The anatomy of a DQG certificate for BeNH₂, (9e, 10o)

The model geometry is planar C2v, with these bond lengths in Å: Be–N 1.51; each N–H 1.02. Angle: H1–N–H2 109°. H is the Coulomb Hamiltonian of 9 electrons in the 10 natural orbitals of a ²A₁ CASSCF/def2-SVP solution, with 2 inner orbitals (2 a₁) kept full. This finite model is defined by its integrals in double precision, and its lower bounds say nothing about the continuum.

Orbitals (C2v labels; main atomic weights; outer means beyond the valence shells):
1 (a₁): σ(Be–N, N–H); N 2s 69%, H 1s 22%
2 (a₁): σ(Be–N, N–H); N 2p 73%, H 1s 17%
3 (b₂): σ(N–H); N 2p 61%, H 1s 38%
4 (b₁): N 2pπ
5 (a₁): on Be; Be 2s 71%, Be 2p 23%
6 (b₁): partly outer N p
7 (b₂): σ*(N–H); H 1s 57%, N 2p 36%
8 (a₁): σ*(N–H); H 1s 51%, N 2p 21%
9 (a₁): σ*(Be–N); Be 2p 50%, N 2s 13%, non-valence 20%
10 (b₂): outer

The determinant Φ with occupations |2222100000⟩ and unpaired spins up lies at −70.1762 hartree. E is H's lowest doublet eigenvalue, in millihartree (mEh) from there, and −E will be called the correlation energy. Which spin and symmetry blocks of the D, Q and G conditions carry the lower bound, and which squares hold its slack?

Energy bounds are rounded outwards (lower ones down, upper ones up). The gaps and percentages that follow come from the printed numbers, except the channels' shares in Φ and Ψ, which are rounded to add up to 100%.

⟨H⟩ is linear in the one- and two-electron density matrices (the moments), so its minimum under conditions that every state obeys is a lower bound, here certified in interval arithmetic. The minimizing moments are called the optimum. With annihilators a, occupations n = a†a and their total N, ⟨B†B⟩ ≥ 0 for any linear combination B of monomials aa (D), a†a† (Q) or a†a (G). For aaa (T1) or a†aa (T2), the three-electron terms cancel in ⟨B†B + BB†⟩ ≥ 0. T2′ is ⟨B†B + CC†⟩ ≥ 0, where C is of type a†aa and B adds single annihilators to it. The moments are averaged over the doublet (Φ's and Ψ's below, too), and obey the sum rules ⟨S²⟩ = 3/4 and ⟨X(N − 9)⟩ = 0 for X = 1 or a†a. So the 9 electrons form 12 singlet and 24 triplet pairs, and the 11 holes 35/2 and 75/2. The singlet operators are P(p,q) = (a_p↑a_q↓ + a_q↑a_p↓)/√2, P(p,p) = a_p↑a_p↓ and C(p,q) = (a†_p↑a_q↑ + a†_p↓a_q↓)/√2, and the triplets are represented by R(p,q) = a_p↑a_q↑ and M(p,q) = a†_p↑a_q↓. Each condition thus splits into a singlet and a triplet channel, which are matrices with a row for each operator.

Full CI (7,084 ²A₁ functions) gives a state Ψ with the leading weights |2222100000⟩ 0.951, |2220120000⟩ 0.0056, |2112101100⟩ 0.0047, |2211111000⟩ 0.0040, |2202102000⟩ 0.0039, |2121110100⟩ 0.0038 and occupations 1.983, 1.974, 1.973, 1.971, 1.001, 0.028, 0.024, 0.023, 0.018, 0.006. Ψ proves E ≤ −120.817 and is numerically exact, so a lower bound's gap to that is its own slack. DQG gives E ≥ −143.8 in 0.7 s, a gap of 22.983 mEh, or 19% of the correlation energy.

The multipliers found write H − L = Σ w B†B, with L the bound and w ≥ 0 in mEh, up to the sum rules and the spin average. So in Φ the squares add up to −L = 143.8 mEh. These are the largest, with the leading terms of each normalized B (all such details are uncertified).
block | terms of B that annihilate Φ | its other terms | w | ⟨B†B⟩ in Φ | product
G singlet A₁ | 0.42 C(3,7) − 0.42 C(1,9) + 0.42 C(4,6) + … | −0.29 C(5,5) + 0.13 C(6,4) + 0.11 C(7,3) − 0.10 C(8,2) + 0.08 C(1,1) + … | 1725 | 0.049 | 84.5
D singlet A₁ | 0.84 P(10,10) − 0.42 P(7,10) + 0.24 P(7,7) + … | 0.06 P(3,3) + 0.06 P(2,2) + 0.05 P(1,1) − 0.01 P(1,2) + … | 688 | 0.010 | 6.88
Q singlet A₁ | 0.60 P†(1,1) + 0.52 P†(3,3) + 0.47 P†(2,2) + … | 0.07 P†(7,7) + 0.06 P†(10,10) + 0.06 P†(8,8) + 0.05 P†(6,6) + 0.04 P†(9,9) + … | 413 | 0.016 | 6.61
G triplet A₁ | 0.44 M(10,10) − 0.42 M(4,6) + 0.36 M(1,9) + … | 0.06 M(6,4) + 0.04 M(7,3) − 0.04 M(8,2) − 0.04 M(9,1) + 0.03 M(9,2) + … | 540 | 0.010 | 5.40
That is 72% of the sum.

In Ψ they add up to the gap, and the bound would be exact if every B annihilated Ψ. These are the largest there.
block | terms of B that annihilate Φ | its other terms | w | ⟨B†B⟩ in Ψ | product
G singlet A₁ | 0.53 C(1,2) + 0.36 C(3,10) + 0.32 C(9,8) + … | −0.26 C(5,5) + 0.17 C(3,3) + … | 824 | 0.0015 | 1.24
G singlet B₂ | 0.49 C(1,3) + 0.37 C(3,8) − 0.34 C(8,7) + … | 0.04 C(10,2) + 0.03 C(8,3) − 0.02 C(7,2) − 0.02 C(7,5) + 0.01 C(9,3) + … | 906 | 0.0013 | 1.18
G singlet B₁ | 0.57 C(1,6) − 0.54 C(4,9) + 0.41 C(1,4) + … | 0.04 C(6,1) − 0.03 C(9,4) − 0.03 C(8,4) + … | 597 | 0.0020 | 1.19
G singlet B₂ | 0.63 C(1,7) − 0.48 C(3,8) − 0.33 C(3,9) + … | 0.05 C(7,1) − 0.03 C(9,3) − 0.02 C(8,3) + 0.01 C(10,2) − 0.01 C(5,3) + … | 676 | 0.0012 | 0.811
That is 19% of the sum.

Each channel's share of those two sums, over all its squares before rounding, and the bound without it:
channel | rows | in Φ | in Ψ | E ≥ without it | factor on the gap
D singlet | 55 | 8% | 10% | −153.2 | ×1.41
D triplet | 45 | < 1% | 11% | −148.6 | ×1.21
Q singlet | 55 | 9% | 7% | −149.4 | ×1.24
Q triplet | 45 | < 1% | < 1% | −143.8 | ×1.00
G singlet | 100 | 71% | 53% | −1077 | ×41.6
G triplet | 100 | 12% | 19% | −164.7 | ×1.91

Without the G singlet, the optimum violates G, for example on orbitals 1 [σ(Be–N, N–H)] and 3 [σ(N–H)]. Take B₁ = a†₁↑a₃↑ and B₂ = a†₁↓a₃↓.
rounded mean of | Ψ | optimum
B₁†B₁ = (1−n₁↑)n₃↑ = n₃↑ − n₁↑n₃↑ | 0.008 | −0.008
B₂†B₂ = (1−n₁↓)n₃↓ = n₃↓ − n₁↓n₃↓ | 0.008 | −0.008
B₁†B₂ = a†₃↑a₁↑a†₁↓a₃↓ = −a†₁↓a†₃↑a₃↓a₁↑ | 0.001 | −0.036
The last column's −0.008 for B₁ is already impossible, and the cross term makes it worse. For B = B₁ + B₂, ⟨B†B⟩ = −0.008 − 0.008 − 2×0.036 = −0.088, against 0.018 in Ψ.

Without the G triplet, the optimum violates G, for example on orbital 10 [outer]. For B = a†₁₀↑a₁₀↓, B†B = (1−n₁₀↑)n₁₀↓ = n₁₀↓ − n₁₀↑n₁₀↓ has the mean 0.001 in Ψ, but −0.008 in that optimum.

Without the D singlet, the optimum violates D, for example on orbitals 5 [on Be] and 6 [partly outer N p]. Take B₁ = a₅↓a₅↑ and B₂ = a₆↓a₆↑.
rounded mean of | Ψ | optimum
B₁†B₁ = n₅↑n₅↓ | 0.001 | 0.011
B₂†B₂ = n₆↑n₆↓ | 0.006 | 0.009
B₁†B₂ = a†₅↑a†₅↓a₆↓a₆↑ | 0.000 | −0.057
In the last column the cross term's size exceeds the Cauchy–Schwarz limit √(0.011×0.009) = 0.010. For B = B₁ + B₂, ⟨B†B⟩ = 0.011 + 0.009 − 2×0.057 = −0.094, against 0.007 in Ψ.

Without the Q singlet, the optimum violates Q, for example on orbitals 4 [N 2pπ] and 5 [on Be]. Take B₁ = a†₄↑a†₄↓ and B₂ = a†₅↑a†₅↓.
rounded mean of | Ψ | optimum
B₁†B₁ = (1−n₄↑)(1−n₄↓) = 1 − n₄↑ − n₄↓ + n₄↑n₄↓ | 0.007 | −0.011
B₂†B₂ = (1−n₅↑)(1−n₅↓) = 1 − n₅↑ − n₅↓ + n₅↑n₅↓ | 0.001 | −0.011
B₁†B₂ = a₄↓a₄↑a†₅↑a†₅↓ = a†₅↑a†₅↓a₄↓a₄↑ | 0.000 | −0.054
The last column's −0.011 for B₁ is already impossible, and the cross term makes it worse. For B = B₁ + B₂, ⟨B†B⟩ = −0.011 − 0.011 − 2×0.054 = −0.130, against 0.008 in Ψ.

Without the D triplet, the optimum violates D, for example on orbitals 5 [on Be] and 9 [σ*(Be–N)]. For B = a₉↑a₅↑, B†B = n₅↑n₉↑ has the mean 0.004 in Ψ, but −0.004 in that optimum.

Dropping a single symmetry block of G gives these lower bounds, and factors on the gap.
symmetry | rows | singlet | triplet
A₁ | 38 | −1022 (×39.2) | −161.9 (×1.79)
A₂ | 12 | −146.2 (×1.10) | −143.8 (×1.00)
B₁ | 20 | −152.2 (×1.37) | −144.3 (×1.02)
B₂ | 30 | −164.1 (×1.88) | −145.1 (×1.06)

Adding three-index channels to DQG, one at a time:
added | rows | E ≥ | gap closed | seconds
T1 doublet | 330 | −130.49 | 58% | 1.8
T1 quartet | 120 | −141.0 | 12% | 1
T2′ doublet | 1010 | −121.372 | 98% | 13
T2′ quartet | 450 | −130.72 | 57% | 2.3
all four | 1910 | −121.372 | 98% | 17